Band bottom of a body-centred cubic array of quantum dots with space group Im3̄m

A particle in the infinite continuum has H = −∇²/(4π²) + V. The cell is spanned by perpendicular vectors of length 1, with the extra translation (1/2, 1/2, 1/2). With centres in fractional coordinates, V = −5 in balls of radius 0.16 centred at (0, 1/4, 1/2), (0, 1/2, 1/4), (0, 1/2, 3/4), (0, 3/4, 1/2), (1/4, 0, 1/2) and (1/4, 1/2, 0); and V = 0 elsewhere. Bound its least energy E₀.

Bounds are rounded outwards (lower ones down, upper ones up), and each term in a sum's upper bound is rounded up. Percentage widths come from the printed numbers.

The balls fill f = 12×(4π/3)×0.16³ ≈ 0.205887 of the cell. So ⟨V⟩ ≈ −1.02944, its variance is σ² ≈ 4.0874, and −5 ≤ E₀ ≤ −1.029. Wave vectors are listed in the reciprocal basis, so exp(2πi G·r) is periodic for integers G = (h, j, l) with h + j + l even, and |G|² = h² + j² + l². The ground state is periodic, and every wave but the constant has kinetic energy t = |G|² ≥ 2. Temple's bound fails, since 2 − 5 doesn't exceed ⟨V⟩. Capping all those t at 2 lowers H to 2 + V minus 2 times the projector on the constant. So E is a lower bound if 2 + V − E is positive, with harmonic mean at least 2. At E = −3.576 that mean is 1/(0.205887/0.576 + 0.794113/5.576) ≈ 2.0006.

The Fourier coefficients are V(G) = V f F S, where F = 3(sin x − x cos x)/x³ at x = 2π|G| × radius, and S is the mean of exp(−2πi G·r) over the centres. Let w sum |V(G)|² over a set of equivalent G, so that by Parseval the w total σ². Off the constant, H ≥ t − 5, so by the Schur complement any E below −3 with Σ w/(t − 5 − E) ≤ ⟨V⟩ − E is a lower bound. Try E = −3.472, with F and w calculated from unrounded values:

G | count | t | x | F | S | w | w/(t − 1.528) ≤
(1, 1, 0) | 12 | 2 | 1.42 | 0.812 | −0.333 | 0.93148 | 1.9735
(2, 0, 0) | 6 | 4 | 2.01 | 0.650 | 0.333 | 0.29843 | 0.1208
(2, 1, 1) | 24 | 6 | 2.46 | 0.511 | 0.333 | 0.73838 | 0.1652
(2, 2, 0) | 12 | 8 | 2.84 | 0.393 | −0.333 | 0.21825 | 0.0338
(3, 1, 0) | 24 | 10 | 3.18 | 0.293 | −0.333 | 0.24283 | 0.0287
(2, 2, 2) | 8 | 12 | 3.48 | 0.209 | −1 | 0.37168 | 0.0355
(3, 2, 1) | 48 | 14 | 3.76 | 0.140 | 0.333 | 0.1105 | 0.0089
(4, 0, 0) | 6 | 16 | 4.02 | 0.083 | 1 | 0.04350 | 0.0031

The remaining 1.1324, or 28% of σ², has t ≥ 18 and adds at most 0.0688. The total, 2.4383, is under ⟨V⟩ − E ≥ 2.4425, so E₀ ≥ −3.472, which beats −3.576.

In real space, cut out a ball of radius 0.176 around each dot, with a free (Neumann) wall, which can only lower the energy. These don't overlap, and H ≥ 0 between them. At E = −3.846 the radial solution sin(qr)/r has q ≈ 6.7497, no node, and u′/u ≈ −2.642 at r = 0.16. The outer solution, with decay rate 12.322 and no slope at the wall, has the lower value −2.643 there. Joined, they make a positive u with Hu ≥ Eu, so E₀ ≥ −3.846, which is no better than −3.472.

Now keep all waves below t = Λ, and write [g] for a function's matrix in them. Schur's bound subtracts ([V²] − [V]²)/(Λ − 5 − E) from [V]. Capping the kinetic energy at Λ replaces [V] by [1/(Λ + V − E)]⁻¹ − Λ + E, since a positive g is at least [1/g]⁻¹. Either way, E is a lower bound if t plus that matrix has no eigenvalue below E.

waves | Λ | Ritz (upper) | Schur | capped | width/(⟨V⟩ − E₀) | time
1 | 2 | −1.02 | −4.27 | −3.58 | 272% | 4 ms
13 | 4 | −1.40 | −3.55 | −2.84 | 153% | 5 ms
55 | 10 | −1.75 | −2.35 | −2.18 | 46% | 9 ms
141 | 18 | −1.94 | −2.08 | −2.06 | 13% | 28 ms
381 | 34 | −1.955 | −2.009 | −2.005 | 5.3% | 0.2 s
959 | 62 | −1.969 | −1.988 | −1.987 | 1.9% | 2.3 s

So −1.987 ≤ E₀ ≤ −1.969. The table's percentages take ⟨V⟩ − E₀ as 0.93956. From 141 waves on, the width falls about as Λ^−1.5. The Ritz state has kinetic energy 0.92, and 58% of its weight in the balls, which fill 21%.

Second-order perturbation theory has Σw/t ≈ 0.46574 + 0.07461 + 0.12306 + 0.02728 + 0.02428 + 0.03097 + 0.00789 + 0.00272, plus at most 0.0630. Its energy, in [−1.849, −1.785], is provably too high.

At other strengths:

V scaled by | ⟨V⟩ | capped, one wave | E₀ from 381 waves
−1 | 1.029 | 0.307 | [0.5338, 0.5439]
0.25 | −0.257 | −0.435 | [−0.3120, −0.3096]
1 | −1.029 | −3.576 | [−2.005, −1.955]
4 | −4.118 | −18.447 | [−14.29, −13.86]